Error bounds on the C4–C5 π bond order in pyrrolide

Pyrrolide, C₄H₄N⁻, is the planar ring N–CH–CH–CH–CH, numbered 1 to 5 in that order. The ring atoms lie on a circle in the yz plane, with z pointing from its centre to N1 and numbers increasing from +z towards +y, and outside bonds are radial. Its bonds, and their symmetric copies, are N1–C2 = 1.35, C2–C3 = 1.41, C3–C4 = 1.42 and C–H = 1.09 Å. Ĥ is the Coulomb Hamiltonian of 6 π electrons (30 more are frozen) in 5 orbitals: π₁² π₂² π₃² of Hartree–Fock (RHF) in cc-pVDZ, and the 2 virtual π combinations closest to the STO-3G space. Its rounded integrals define a finite-basis problem, not the continuum one. Energies are in mEh, with totals counted from E(RHF) = −208.218 Eh. The Fock levels are π₁ −301 (28% on N1), π₂ −90 (36% on N1), π₃ −64 (36% each on C2 and C5), π₄ 567 (36% on N1) and π₅ 576 (36% each on C3 and C4). Percentages are uncertified weights of orbitals on atoms and, below, of vectors in excitations i → a of the RHF determinant (only the largest are listed).

ψ is the lowest of 28 ¹A₁ states (in C₂v), and A is the C4–C5 π bond order, ½(u†v + v†u) summed over spin, for their atomic p_x orbitals u and v, averaged over its C₂v images. Operators are projected on these states. Atomic orbitals are the valence STO-3G functions, projected on the active orbitals and Löwdin-orthogonalized. Enclose ⟨A⟩ in ψ from the means E, a and standard deviations σ, Δ of Ĥ, A in trial states φ: the normalized Møller–Plesset wavefunctions through a given order. A sharp floor under the second level may be used. Bounds are rounded outwards. Widths are taken from the printed bounds; other table entries, intermediate steps and diagnostics use unrounded values.

As an exception, ratios quoted in the text come from the printed numbers. Bounds on sin θ are rounded up, and the worst-case cos θ down.

The one-electron matrix of A has the rounded eigenvalues −0.25 (×2), 0, 0.25 (×2). Filling the unrounded ones from either end with 3 pairs gives A₋ = −1 ≤ A ≤ A₊ = 1. Shell by shell, RHF gives 2×0.1767 (π₁) − 2×0.0657 (π₂) + 2×0.2258 (π₃) ≈ 0.67. The determinant's Δ² = 2×0.158² (π₂ → π₄) + 2×0.107² (π₃ → π₅) + 2×0.0523² (π₁ → π₄) ≈ 0.280², and its σ² = 201² is 15% π₂ π₃ → π₄ π₅, 13% π₂² → π₅² and 12% π₂² → π₄². The second ¹A₁ level (42% π₃ → π₅), rounded down, is β = 303. A verified Cholesky factorization of Ĥ − β plus a rank-one term proves that only ψ lies below it (this step needs the whole matrix, and is not timed below).

Write ψ = φ cos θ + χ sin θ, with χ ⊥ φ. Any admixture of levels above β adds to the spread of φ's energy, so (Temple, Eckart) tan θ ≤ σ/(β − E), which for order 1 is 76.74/(303 + 38.3): at worst, sin θ = 0.2194 and cos θ = 0.9756. If B ⪰ 0 has mean b in φ, Cauchy–Schwarz gives ⟨B⟩ ≥ ⟨ψ|B|φ⟩²/b ≥ (b cos θ − Δ sin θ)²/b for a positive bracket (Weinhold). Here a = 0.663 and Δ = 0.2936. For B = A + 1 the bracket is 1.663×0.9756 − 0.2936×0.2194 = 1.558, so ⟨A⟩ ≥ −1 + 1.558²/1.663 ≈ 0.45. For B = 1 − A the bracket is 0.337×0.9756 − 0.2936×0.2194 = 0.264, so ⟨A⟩ ≤ 1 − 0.264²/0.337 ≈ 0.80.

The same steps for each trial state, with the milliseconds taken to find it, give:
φ | dimension | ms | E | σ | a | Δ | sin θ ≤ | lower | upper
RHF | 1 | <0.1 | 0.0 | 201 | 0.673 | 0.280 | 0.553 | −0.09 | 0.96
order 1 | 16 | <0.1 | −38.3 | 76.7 | 0.663 | 0.294 | 0.220 | 0.45 | 0.80
order 2 | 28 | 0.1 | −43.8 | 31.5 | 0.654 | 0.305 | 0.0906 | 0.58 | 0.71
order 3 | 28 | 0.2 | −44.6 | 12.9 | 0.650 | 0.310 | 0.0371 | 0.624 | 0.673
order 4 | 28 | 0.2 | −44.8 | 5.19 | 0.648 | 0.312 | 0.0150 | 0.638 | 0.658
order 6 | 28 | 0.2 | −44.8 | 0.763 | 0.6469 | 0.313 | 0.00220 | 0.6455 | 0.6484
order 8 | 28 | 0.3 | −44.8 | 0.104 | 0.64684 | 0.313 | 0.000301 | 0.64665 | 0.64703

The RHF value, 0.673496, is first excluded by order 3, and order 8 proves that correlation in this space lowers ⟨A⟩ by 0.02646 to 0.02685. The width at order 8 is 1.4% of 0.0267, the distance from RHF's 0.6735 to the uncertified true 0.6468.

Diagonalization (uncertified) gives E₀ = −44.78 and ⟨A⟩ = 0.646845, and locates the slack. For some of the trial states, the table compares the bound on sin θ that an exact E₀ would allow with the true value, and then shows what the error χ is made of and how much it changes ⟨A⟩:
φ | E − E₀ | Eckart's √((E − E₀)/(β − E₀)) | true sin θ | χ | unsigned cosine of χ and (A − a)φ | linear term, sin 2θ ⟨χ, Aφ⟩ | ⟨A⟩ − a
order 1 | 6.5 | 0.14 | 0.085 | 91% doubles | 0.24 | −0.012 | −0.016
order 2 | 1.0 | 0.055 | 0.033 | 83% doubles | 0.32 | −0.0065 | −0.0072
order 3 | 0.16 | 0.022 | 0.013 | 71% doubles | 0.34 | −0.0027 | −0.0028
order 4 | 0.023 | 0.0082 | 0.0047 | 57% doubles | 0.33 | −0.00098 | −0.0010
order 6 | 0.00043 | 0.0012 | 0.00060 | 41% triples | 0.22 | −8.2×10⁻⁵ | −8.2×10⁻⁵

At order 2, the bound on sin θ is 2.7 times the truth: it allows for an error only 348 above E₀, while the root-mean-square excitation is 945.

With order 8's sin θ ≤ 0.000301, the same quantity at some other places (* averaged over equivalent places) is bounded too:
place | range | RHF | a | Δ | lower | upper
N1–C2* | [−0.71, 0.71] | 0.6297 | 0.60494 | 0.222 | 0.60480 | 0.60508
C3–C4 | [−1, 1] | 0.6251 | 0.60328 | 0.418 | 0.60302 | 0.60354

This proves the order C3–C4 < N1–C2 < C4–C5.